Carrying a lower bound's operators from one molecule to another: 7 electrons in 6 orbitals of the radical [CH2]SC with its C1–H5 bond stretched to 1.80 Å

The radical C₂H₅S (SMILES [CH2]SC, with its heavy atoms numbered from the left), with its C1–H5 bond stretched from 1.07 to 1.80 Å. Bond lengths in Å: C1–H4 1.07. We keep 7 electrons in 6 localized ROHF/def2-SVP orbitals of the doublet, and freeze the other 26. Filled in the mean field: 1 = σ(C1–H5), 2 = σ(C1–H4), 3 = p(S). Half filled: 4 = sp(C1). Empty: 5 = σ*(C1–H5), 6 = σ*(C1–H4).

Let a_p and b_p remove an up and a down electron from orbital p, and E_pq = a_p†a_q + b_p†b_q. Then H = Σ h_pq E_pq + ½ Σ (pq|rs) (E_pq E_rs − δ_qr E_ps) is defined by these rounded integrals, with h_pq = h_qp and (pq|rs) = (qp|rs) = (rs|pq). Any others are set to zero. That can drop small repulsion integrals, apart from their mean field, which we add to h. With that and the rounding, this H is only a model of the active space. Energies are in millihartree.
h11 = −2429, h22 = −3059, h33 = −2125, h44 = −2481, h55 = −2244, h66 = −2104, h12 = −80, h13 = −45, h14 = −128, h15 = −410, h16 = −16, h23 = 7, h24 = −18, h25 = −10, h26 = −294, h34 = 266, h35 = −112, h45 = 63, h46 = 24, h56 = −6
(11|11) = 496, (11|22) = 337, (11|33) = 230, (11|44) = 370, (11|55) = 484, (11|66) = 336, (22|22) = 711, (22|33) = 260, (22|44) = 444, (22|55) = 384, (22|66) = 643, (33|33) = 442, (33|44) = 307, (33|55) = 251, (33|66) = 257, (44|44) = 499, (44|55) = 398, (44|66) = 431, (55|55) = 516, (55|66) = 380, (66|66) = 640
(12|12) = 15, (14|14) = 34, (15|15) = 147, (16|16) = 16, (24|24) = 40, (25|25) = 26, (26|26) = 148, (34|34) = 45, (35|35) = 13, (45|45) = 31, (46|46) = 25, (56|56) = 20
(11|12) = 23, (11|16) = −8, (11|25) = 26, (11|26) = 64, (11|34) = −48, (11|35) = 30, (11|45) = 34, (11|46) = −10, (22|12) = −10, (22|13) = 11, (22|14) = 27, (22|15) = 114, (22|16) = 31, (22|24) = −9, (22|25) = −14, (22|26) = 17, (22|34) = −74, (22|35) = 32, (22|45) = −32, (22|46) = 15, (33|14) = 12, (33|15) = 49, (33|16) = −10, (33|25) = −9, (33|26) = 34, (33|34) = 38, (33|35) = −26, (33|45) = −29, (33|46) = −10, (33|56) = −13, (44|12) = 11, (44|14) = 51, (44|15) = 102, (44|24) = 27, (44|26) = 92, (44|34) = −72, (44|35) = 23, (44|45) = −15, (44|56) = −16, (55|12) = 19, (55|15) = 17, (55|25) = 20, (55|26) = 85, (55|34) = −54, (55|35) = 36, (55|45) = 20, (55|46) = −11, (66|12) = −10, (66|13) = 10, (66|14) = 29, (66|15) = 114, (66|16) = 26, (66|24) = −11, (66|25) = −11, (66|34) = −70, (66|35) = 31, (66|45) = −27, (66|46) = 11
(12|15) = 9, (12|25) = 17, (12|26) = 18, (12|56) = 11, (13|15) = 11, (14|15) = 37, (14|24) = 15, (14|26) = 9, (14|34) = −10, (15|26) = 39, (15|34) = −26, (15|45) = −32, (16|25) = 9, (16|26) = −14, (16|56) = 14, (23|24) = −12, (24|25) = −8, (24|26) = 11, (24|46) = 22, (25|26) = 8, (25|56) = 18, (26|34) = −22, (26|35) = 10, (26|46) = −13, (26|56) = −8, (34|35) = −20

E₀ is the lowest energy of this finite-basis H for 7 electrons with total spin 1/2. ⟨H⟩ is linear in the moments γ_pq = ⟨E_pq⟩ and Γ(pq|rs) = ⟨E_pq E_rs⟩ − δ_qr γ_ps, the spin-free one- and two-electron reduced density matrices (RDMs). As H is real, we can take the state to be real, with γ_pq = γ_qp and Γ(pq|rs) = Γ(rs|pq) = Γ(qp|sr). Minimizing ⟨H⟩ over all values of the moments that meet a chosen set of necessary conditions is a semidefinite program, and gives a lower bound (the variational 2-RDM method, or bootstrap).

Our operators are the excitations E_pq, the triplet excitations M_pq = √6 b_p†a_q, the singlet pairs S_pq = b_q a_p + b_p a_q, the triplet pairs T_pq = √6 a_q a_p, the hole pairs S† and T†, and c_p = √2 a_p and c†. The square roots only clear fractions. Averaging a state over all directions of its spin leaves γ and Γ unchanged, so we always do so, for trial states too. Then γ and Γ determine the averages of our operators' products. Normal ordering gives
⟨E_pq†E_rs⟩ = δ_pr γ_qs + Γ(qp|rs)
⟨T_pq†T_rs⟩ = Γ(pr|qs) − Γ(ps|qr)
For holes, add 2δ_pq w_rs + 2δ_rs w_pq − δ_ps w_rq − δ_rq w_ps to each Γ(pq|rs), where w = δ − γ.

The N-representability conditions that we impose are:
- Sum rules, two for the number of electrons and one for the total spin: Σ γ_pp = 7, Σ_r Γ(pq|rr) = 6γ_pq and Σ Γ(pq|qp) = −12.
- Box bounds: 0 ≤ γ_pp ≤ 2, 0 ≤ Γ(pp|qq) ≤ 4, and any other γ is within ±1 and Γ within ±2.
- ⟨A†A⟩ ≥ 0 for each single operator A above.
- The square O†O has ⟨O†O⟩ ≥ 0 for every real combination O of the operators in a chosen basis, so that their moment matrix ⟨A†B⟩ is positive semidefinite. It has a block for each type of operator, and the constant 1 counts as type E. Complete blocks give the P (S, T), Q (S†, T†) and G (E, M) conditions.

This H is small enough to diagonalize, so we do that first. To make a trial state, we take the main kets of the exact lowest state, and optimize and round their amplitudes. This trial state, which we don't normalize, gives an upper bound. In its kets, pq creates the singlet pair a_p†b_q† + a_q†b_p†, pp creates a_p†b_p†, and a lone p creates a_p†.
ψ = 200|11 22 33 4⟩ − 42|22 33 55 4⟩ − 16|11 33 66 4⟩ + 13|22 33 44 5⟩ − 13|22 33 55 1⟩ + 6|11 33 46 2⟩ − 5|11 22 33 5⟩ − 5|15 22 44 3⟩ − 4|11 22 44 5⟩ − 4|14 22 33 5⟩ − 4|15 26 33 4⟩ + 4|33 55 66 4⟩ + 3|11 26 33 4⟩ − 3|11 26 44 3⟩ − 3|11 33 55 4⟩ − 2|11 22 55 4⟩ + 2|11 33 44 6⟩ − 2|11 33 66 2⟩ − 2|12 33 55 4⟩ − 2|12 33 66 4⟩ − 2|13 22 55 4⟩ − 2|16 25 33 4⟩ − 2|22 33 56 4⟩ − |11 26 35 4⟩ − |11 33 56 4⟩ − |22 33 66 4⟩ + |26 44 55 3⟩ − |33 46 55 2⟩
Its energy is U ≈ −10711.429, and its correlation energy, counted from its first ket, is 54. The orbitals hold 1.90, 1.98, 2.00, 1.00, 0.10 and 0.02 electrons. By the gap we mean U minus the lower bound, and by a gain or loss a rise or fall of the lower bound. We also solve with complete blocks beforehand, and use that bound and E₀ to judge our progress and decide when to stop.

We start from the 99 operators that come nearest to annihilating ψ, and add 5 by a quick search that, after each solve, takes the candidate with the highest estimated gain per operator. That gives this basis:
Block E: all but the constant, E11, E22, E33, E41, E42, E43, E44, E52, E53, E54, E61 and E63
Block M: all but M41, M42, M43, M44, M51, M52, M53, M54, M61, M62, M63 and M64
Block S: all but S11, S12, S13, S14, S22, S23, S24, S33 and S34
Block S†: all but S46†, S56† and S66†
Block T: all but T12, T13, T14, T23, T24 and T34
Block T†: all but T45†, T46† and T56†
Block c: c5, c6
Block c†: c1†, c2†, c3†
The bound is then −10846.4.

At each step we look for single operators or small groups that would rule out the current minimizer, and shortlist them, mainly by cheap estimates that use ψ. We try each candidate by solving again, and keep the one that raises the bound most per operator. Those that we show or work through are picked afterwards: the winner, and a sample that favours large gains and violations. Choices are made before rounding, and ties or very near ties are broken arbitrarily. Gains, losses and computed bounds follow from the rounded gaps, so a very small gain or loss shows as zero. Moments, matrix entries, weights and other diagnostics are each rounded from unrounded values, so they can disagree in the last digits, or show as zero when small. Numbers are computed in floating point unless they are called proved. Proved bounds are rounded outwards, and the windows between them come from the printed numbers, as do percentages. By the minimizer we mean the optimal moments, taken near their analytic centre if they aren't unique.

The dual solution is a certificate: it writes ⟨H⟩ as the bound plus nonnegative terms, such as weighted squares. A term's slack is its value in ψ, so the slacks add up to the gap and show where the bound, or ψ, falls short. In a tight certificate, an operator's square can therefore have a large weight only if the operator nearly annihilates ψ. A certificate's split into squares isn't unique, so squares that we quote in different places can come from different splits. In tables, O combines the new operators, and perhaps some already in the basis, so that its square has a negative average at the minimizer.

Step 1. The gap is 135.0. We try 24 candidates, and show 10.
Slack in each block or other part of the certificate, leaving out any that rounds to zero: box bounds 68, E 45, M 5, S 4, S† 10, T† 3.
The off-diagonal moments that lower the minimizer's energy most, relative to ψ, are γ15 = 0.14 (0.01 in ψ; coefficient −820 in ⟨H⟩, counting every term with this moment), Γ(26|44) = −0.36 (0.00 in ψ; coefficient 184 in ⟨H⟩) and γ34 = −0.10 (0.00 in ψ; coefficient 532 in ⟨H⟩).
add | O | ⟨O†O⟩ | in ψ | gain
E22 | E26 + 0.9 E24 + 0.3 E62 + 0.2 E22 + 0.2 E64 | −0.12 | 0.29 | 3.8
E33 | E34 − 0.9 E15 + 0.6 E26 − 0.4 E51 + 0.2 E33 | −0.14 | 0.23 | 4.3
E43 | E15 + 0.5 E23 − 0.4 E43 + 0.3 E51 | −0.081 | 0.16 | 4.0
E61 | E25 + 0.7 E61 | −1.9 | 0.93 | 63.9
M61 | M16 − 0.7 M61 | −5.8 | 2.7 | 55.7
S11 | S66 + 0.7 S11 | −3.8 | 1.9 | 42.4
S56† | S12† + 0.7 S56† | −1.9 | 0.85 | 31.7
S66† | S11† + 0.7 S66† | −3.4 | 2.1 | 47.0
T12 | T56 − 0.3 T12 | −0.56 | 0.55 | 18.1
T56† | T12† − 0.3 T56† | −0.61 | 0.55 | 22.6
We keep E61, which moves an electron from σ(C1–H5) to σ*(C1–H4).

If a square averages to −v at the minimizer, forcing it up to zero should raise the bound by about kv²/2, where k is its stiffness. A new operator often gains more than that, since it allows other squares too. One extra solve gives the stiffness of every square: 1/k = gᵀ(∇²Φ)⁻¹g, where g is the gradient of that average with respect to the independent moments, and Φ = −μ Σ log det is the interior-point solver's barrier, summed over the blocks and scalar inequalities, at the central path's point with μ = gap/200. These estimates can be a poor guide, so we leave them out at steps where box bounds account for much of the gap, and out of a step's table, or its set of worked examples, if that has an estimate far above the gap.

Step 2. The gap is 71.1. We try 29 candidates, and show 8.
add | lowest eigenvector of the enlarged matrix | eigenvalue −v | eigenvector's square in ψ | k | kv²/2 | gain
E33 | 0.5 E26 − 0.4 E15 + 0.4 E34 + 0.2 E33 + … | −0.13 | 0.22 | 190 | 1.6 | 4.3
E44 | 0.8 E26 + 0.4 E44 + 0.3 E24 − 0.2 E55 + … | −0.20 | 0.18 | 150 | 3.0 | 7.6
M44 | 0.8 M26 − 0.4 M44 + 0.3 M24 − 0.2 M16 + … | −0.34 | 0.37 | 43 | 2.5 | 6.4
M44, M51, M62 | 0.8 M26 + 0.3 M15 − 0.2 M44 − 0.2 M51 + … | −0.61 | 0.32 | 36 | 6.7 | 19.7
S11 | 0.8 S55 − 0.5 S15 + 0.3 S11 + 0.2 S44 + … | −0.28 | 0.060 | 250 | 10 | 11.9
S24 | 0.8 S46 + 0.5 S24 + 0.2 S44 − 0.2 S66 + … | −0.39 | 0.19 | 70 | 5.3 | 9.6
S46† | 0.6 S24† + 0.5 S46† + 0.5 S12† − 0.2 S23† + … | −0.35 | 0.21 | 3.3 | 0.2 | 8.3
S66† | 0.8 S22† − 0.4 S26† + 0.2 S66† − 0.2 S24† + … | −0.23 | 0.11 | 380 | 10 | 16.1
We keep S66†, which puts a singlet pair into σ*(C1–H4). To see why S22† and S66† go together, note that S22†|11 33 66 4⟩ = S66†|11 22 33 4⟩. These kets have amplitudes −16 and 200 in ψ, so they cancel in S22† + 0.08 S66†. Its square averages to 0.0017 in ψ, against 0.027 for S22† alone. The new certificate has S66† in the square of S22† − 0.28 S26† − 0.25 S12† + 0.15 S66† + …, with weight 139, and its cross terms with S66† supply 81 of the coefficient 148 of Γ(26|26) in ⟨H⟩.

Steps 3 to 13, showing only what we keep:
step | gap | add | O | ⟨O†O⟩ | in ψ | gain
3 | 55.0 | S11 | S55 − 0.8 S15 + 0.3 S11 | −0.25 | 0.058 | 8.8
4 | 46.2 | E43 | E15 + 0.7 E26 − 0.4 E43 + 0.2 E51 | −0.16 | 0.14 | 6.3
5 | 39.9 | S14 | S55 − 0.5 S14 + 0.2 S11 | −0.29 | 0.13 | 5.8
6 | 34.1 | S46† | S12† + S24† + 0.6 S46† | −0.36 | 0.31 | 4.9
7 | 29.19 | E41 | E26 + 0.8 E35 + 0.3 E41 + 0.2 E62 | −0.083 | 0.10 | 3.53
8 | 25.66 | S22 | S66 + 0.1 S22 | −0.055 | 0.0032 | 3.13
9 | 22.53 | S24 | S46 + 0.3 S24 | −0.069 | 0.070 | 2.36
10 | 20.17 | S56† | S12† + 0.6 S23† + 0.2 S56† | −0.070 | 0.054 | 1.76
11 | 18.41 | E53 | E26 − 0.2 E15 + 0.1 E53 + 0.1 E62 | −0.013 | 0.018 | 1.23
12 | 17.18 | M44, M51, M62 | M26 + 0.7 M15 − 0.2 M51 − 0.1 M44 − 0.1 M62 | −0.17 | 0.036 | 3.12
13 | 14.06 | E54 | E15 − 0.7 E26 + 0.2 E51 − 0.2 E54 − 0.1 E43 | −0.013 | 0.032 | 0.76

With 15 operators added, the gap is 13.30. We stop here, and accept this gap against the 6.70 that complete blocks would leave. We try removing each operator in turn, and drop 23 that add little. We keep these, with a gap of 14.31:
Complete blocks: S†
Block E: all but the constant, E11, E13, E22, E23, E24, E32, E33, E42, E44, E52, E55 and E63
Block M: all but M23, M41, M42, M43, M45, M52, M53, M54, M61, M63, M64 and M65
Block S: all but S12, S13, S23, S33, S34, S35, S36 and S56
Block T: T16, T25, T26
Block T†: all but T34†, T45†, T46† and T56†

The sum-of-squares certificate for the conditions that we chose, rounded to rational numbers and verified in exact arithmetic, proves E₀ ≥ −10725.74. These are some of its main squares:
weight | operator | slack
212 | E26 + 0.23 E15 − 0.18 E34 + 0.12 E51 + … | 1.5
84 | S15† − 0.52 S11† + 0.44 S14† + 0.3 S26† + … | 0.4
55 | E15 − 0.42 E34 + 0.38 E35 + 0.23 E51 + … | 1.0
50 | S55 − 0.71 S15 + 0.37 S45 + 0.28 S66 + … | 0.6
Since E26 takes an electron from the nearly empty σ*(C1–H4), it nearly annihilates ψ, and its square averages to only 0.016 there.
Since S15† puts an electron into the nearly full σ(C1–H5), it nearly annihilates ψ, and its square averages to only 0.0088 there.
Note that E15|22 33 55 4⟩ = E51|11 22 33 4⟩. These kets have amplitudes −42 and 200 in ψ, so they cancel in E15 + 0.21 E51. Its square averages to 0.013 in ψ, against 0.10 for E15 alone.

With the trial state, we have proved −10725.74 ≤ E₀ ≤ −10711.42, a window of 14.32, or 27% of ψ's correlation energy. Our earlier diagonalization gave E₀ ≈ −10712.32, so the lower bound is off by 13.42 and the upper by 0.90.

The next molecule: The radical CH₃S (SMILES [CH2]S), turned about its C–S bond so that the dihedral H3–C–S–H5 is 90° (from 25°). Bond lengths in Å: C–S 1.71; C–H3 1.07. We keep 7 electrons in 6 localized ROHF/cc-pVDZ orbitals of the doublet, and freeze the other 18. Filled in the mean field: 1 = σ(C–S), 2 = σ(C–H3), 3 = p(S). Half filled: 4 = p(C). Empty: 5 = σ*(C–S), 6 = σ*(C–H3). We choose molecules whose active orbitals, when localized, have the same pattern of σ and π bonds, if any. We number each one's orbitals to match the last as well as we can, by their integrals and mean-field density, and carry each operator over by those numbers. H now has these integrals:
h11 = −3390, h22 = −3101, h33 = −2356, h44 = −2683, h55 = −2458, h66 = −2179, h12 = −151, h13 = −30, h14 = 4, h15 = −222, h16 = −18, h23 = −60, h24 = 7, h25 = −74, h26 = −315, h34 = −60, h36 = −43, h45 = −32, h46 = −25, h56 = −23
(11|11) = 656, (11|22) = 387, (11|33) = 399, (11|44) = 447, (11|55) = 544, (11|66) = 392, (22|22) = 709, (22|33) = 236, (22|44) = 464, (22|55) = 385, (22|66) = 642, (33|33) = 465, (33|44) = 270, (33|55) = 381, (33|66) = 237, (44|44) = 527, (44|55) = 426, (44|66) = 453, (55|55) = 510, (55|66) = 389, (66|66) = 636
(12|12) = 13, (13|13) = 27, (14|14) = 34, (15|15) = 123, (16|16) = 17, (24|24) = 41, (25|25) = 20, (26|26) = 150, (35|35) = 20, (45|45) = 25, (46|46) = 26, (56|56) = 21
(11|12) = 18, (11|15) = 46, (11|16) = −7, (11|23) = 15, (11|25) = 30, (11|26) = 87, (11|34) = 9, (11|36) = 8, (11|46) = 14, (22|12) = 14, (22|13) = 16, (22|15) = 104, (22|16) = 28, (22|23) = −12, (22|24) = 9, (22|25) = −8, (22|26) = 11, (22|34) = 18, (22|36) = 25, (22|45) = 24, (22|46) = −14, (33|14) = 7, (33|15) = −66, (33|16) = −6, (33|23) = 7, (33|25) = 19, (33|26) = 27, (33|34) = −15, (33|36) = −18, (33|45) = −12, (33|46) = 7, (44|12) = 15, (44|14) = −18, (44|15) = 106, (44|24) = −16, (44|26) = 99, (44|34) = 21, (44|36) = 13, (44|45) = 9, (44|56) = −14, (55|12) = 13, (55|15) = 46, (55|16) = −6, (55|23) = 9, (55|25) = 19, (55|26) = 89, (55|34) = 6, (55|46) = 11, (55|56) = −6, (66|12) = 9, (66|13) = 10, (66|15) = 107, (66|16) = 20, (66|23) = −10, (66|24) = 11, (66|25) = −8, (66|34) = 17, (66|36) = 26, (66|45) = 20, (66|46) = −10
(12|13) = 9, (12|15) = 12, (12|16) = 11, (12|25) = 13, (12|26) = 13, (12|56) = 12, (13|16) = 9, (13|35) = −19, (13|56) = 8, (14|15) = −9, (14|24) = 18, (14|45) = 22, (14|46) = 10, (15|26) = 41, (15|34) = 14, (15|36) = 14, (15|45) = 12, (15|56) = −7, (16|25) = 10, (16|26) = −8, (16|56) = 16, (23|26) = 9, (24|26) = −11, (24|45) = 11, (24|46) = 24, (25|26) = 6, (25|56) = 16, (26|34) = 7, (26|45) = 6, (26|46) = 11, (26|56) = −10, (45|46) = 6

As before, we first diagonalize H, solve with complete blocks, and make a trial state:
ψ = 200|11 22 33 4⟩ − 17|11 33 66 4⟩ − 15|22 33 55 4⟩ + 7|11 33 46 2⟩ + 6|22 33 45 1⟩ − 4|15 26 33 4⟩ − 3|11 22 55 4⟩ + 3|11 26 33 4⟩ + 3|15 22 33 4⟩ − 2|11 33 44 6⟩ + 2|11 33 45 2⟩ − 2|11 33 55 4⟩ − 2|12 33 66 4⟩ + 2|15 22 44 3⟩ − 2|16 25 33 4⟩ + 2|22 33 55 1⟩ − |15 22 36 4⟩ − |22 33 66 4⟩ + |33 55 66 4⟩
Its energy is U ≈ −12280.291, and its correlation energy, counted from its first ket, is 28. The orbitals hold 1.99, 1.98, 2.00, 1.00, 0.01 and 0.02 electrons.

With the same 96 operators, the bound is −12305.10 and the gap is 24.81. This is what removing some of them would lose, for the last H and for this one:
operator | loss before | loss now
E15 | 15.51 | 16.6
M62 | 2.46 | 2.30
S14† | 18.9 | 14.2
S23† | 0.58 | 2.00
S25† | 0.96 | 1.73
S34† | 27.2 | 15.0
S44† | 108.4 | 122.6
S46† | 2.24 | 6.0

Step 1. The gap is 24.81. We try 31 candidates, and show 7.
(a) The minimizer has Γ(33|33) = 1.71 (2.00 in ψ) and Γ(22|45) = −0.08 (0.00 in ψ; coefficient 48 in ⟨H⟩). For A = E45, B = E15, C = E22 and D = E33,
⟨A†A⟩ = γ55 + Γ(45|54) = 0.01
⟨A†B⟩ = Γ(15|54) = 0.001, ⟨B†B⟩ = γ55 + Γ(15|51) = 0.04
⟨A†C⟩ = Γ(22|45) = −0.08, ⟨B†C⟩ = Γ(15|22) = −0.04, ⟨C†C⟩ = γ22 + Γ(22|22) = 3.89
⟨A†D⟩ = Γ(33|45) = 0.02, ⟨B†D⟩ = Γ(15|33) = 0.07, ⟨C†D⟩ = Γ(22|33) = 3.67, ⟨D†D⟩ = γ33 + Γ(33|33) = 3.56
So O = A + 0.9B + 0.8C − 0.8D has ⟨O†O⟩ = −0.20, against 0.043 in ψ.
Adding E22 and E33 would give the enlarged matrix the lowest eigenvalue −0.14, whose eigenvector's square has stiffness 380, which suggests a gain of 3.7. They gain 10.38, and separately they gain 0.13 and 0.52.
(b) The minimizer has γ44 = 1.14 (1.00 in ψ) and Γ(11|33) = 3.69 (3.97 in ψ). For A = T34†, B = T13† and C = T35†,
⟨A†A⟩ = 6 − 3γ33 − 3γ44 + Γ(33|44) − Γ(34|43) = 0
⟨A†B⟩ = 3γ14 + Γ(13|34) − Γ(14|33) = 0.06, ⟨B†B⟩ = 6 − 3γ11 − 3γ33 + Γ(11|33) − Γ(13|31) = 0.10
⟨A†C⟩ = −3γ45 + Γ(33|45) − Γ(34|53) = 0.14, ⟨B†C⟩ = 3γ15 + Γ(13|35) − Γ(15|33) = −0.17, ⟨C†C⟩ = 6 − 3γ33 − 3γ55 + Γ(33|55) − Γ(35|53) = 0.30
So O = A − 0.7B − 0.6C has ⟨O†O⟩ = −0.24, against 0.001 in ψ.
Adding T34† would give eigenvalue −0.18 and stiffness 18, so we expect 0.29. It gains 2.19.
Gains from other candidates: E24 → 0.12; E32 → 3.43; E33 and E44 → 10.00; M42 → 0.32; M45 → 0.67.
We keep E22 and E33. Note that E22|11 22 33 4⟩ = E33|11 22 33 4⟩. So this ket of ψ is annihilated by E22 − E33. Its square averages to 0.034 in ψ, against 4.0 for E22 alone. The new certificate has E33 in the square of E26 + 0.76 E15 − 0.46 E33 + 0.45 E22 + …, with weight 97.

Step 2. The gap is 14.43. We try 25 candidates.
Slack by part: E 4.6, M 2.6, S 1.6, S† 4.0, T 0.4, T† 1.2.
Terms with most slack, taking at most one from each block: the square of E15 + 0.78 E26 + 0.4 E36 − 0.27 E33 + … with weight 152 has 1.6; the square of S24† + 0.68 S14† − 0.32 S26† − 0.18 S11† + … with weight 60 has 1.3.
Off the diagonal, the energy is lowered most by Γ(15|44) = −0.06 (0.00 in ψ; coefficient 212 in ⟨H⟩), Γ(26|26) = −0.22 (−0.17 in ψ; coefficient 150 in ⟨H⟩), γ34 = 0.05 (0.00 in ψ; coefficient −120 in ⟨H⟩) and Γ(15|15) = −0.183 (−0.148 in ψ; coefficient 123 in ⟨H⟩).
As a check, we then solve for each operator not yet in block E, with these gains: the constant → 2.89; E11 → 1.06; E13 → 0.12; E23 → 0.42; E24 → 0.05; E32 → 0.43; E42 → 0.57; E44 → 2.94; E52 → 0.13; E55 → 1.24; E63 → 1.60.
And for each not yet in block M: M23 → 0.17; M41 → 0.01; M42 → 0.04; M43 → 0.01; M45 → 0.08; M52 → 0.05; M53 → 0.10; M54 → 0.02; M61 → 0.09; M63 → 0.30; M64 → 0.03; M65 → 0.69.
And for each not yet in block S: S12 → 0.26; S13 → 0.02; S23 → 0.33; S33 → 0.25; S34 → 0.01; S35 → 0.05; S36 → 0.72; S56 → 0.14.
And for each not yet in block T: T12 → 0.03; T13 → 0.01; T14 → 0.00; T15 → 0.02; T23 → 0.01; T24 → 0.02; T34 → 0.01; T35 → 0.11; T36 → 0.22; T45 → 0.03; T46 → 0.02; T56 → 0.02.
The best of these is also the best of our candidates. We keep E44, which counts the electrons in p(C). Note that E44|11 22 33 4⟩ = 0.5 E33|11 22 33 4⟩. So this ket of ψ is annihilated by E44 − 0.5 E33. Its square averages to 0.001 in ψ, against 1.0 for E44 alone. The new certificate has E44 in the square of E15 − 0.41 E33 − 0.37 E65 + 0.36 E44 + …, with weight 122.

With 3 operators added, the gap is 11.49. We stop here, and accept this gap against the 6.08 that complete blocks would leave. We try removing each operator in turn, and drop 18 that add little. We keep these, with a gap of 12.40:
Block E: all but the constant, E11, E13, E23, E24, E32, E42, E52, E55 and E63
Block M: M12, M15, M16, M25, M26, M33, M44, M51, M55, M62, M66
Block S: S11, S14, S22, S24, S26, S44, S45, S46, S55, S66
Block S†: all but S34†
Block T: T16, T25, T26
Block T†: all but T23†, T34†, T45†, T46† and T56†

The sum-of-squares certificate for the conditions that we chose, rounded to rational numbers and verified in exact arithmetic, proves E₀ ≥ −12292.69. These are some of its main squares:
weight | operator | slack
251 | E15 + 0.29 E26 − 0.28 E33 + 0.2 E66 + … | 0.9
190 | E26 + 0.16 E22 − 0.16 E16 + 0.15 E36 + … | 0.5
100 | S66 − 0.61 S26 + 0.2 S55 − 0.12 S46 + … | 0.4
36 | M26 + 0.82 M15 + 0.35 M25 − 0.33 M55 + … | 0.5

With the trial state, we have proved −12292.69 ≤ E₀ ≤ −12280.29, a window of 12.40, or 44% of ψ's correlation energy. Our earlier diagonalization gave E₀ ≈ −12281.14, so the lower bound is off by 11.55 and the upper by 0.85.

Here is a summary, with the gap that each H has if we give it the final basis, or complete blocks:
molecule | gap at first | added | dropped | kept | gap then | with the final basis | with complete blocks
1 | 135.0 | 15 | 23 | 96 | 14.31 | 119.2 | 6.70
2 | 24.81 | 3 | 18 | 81 | 12.40 | 12.40 | 6.08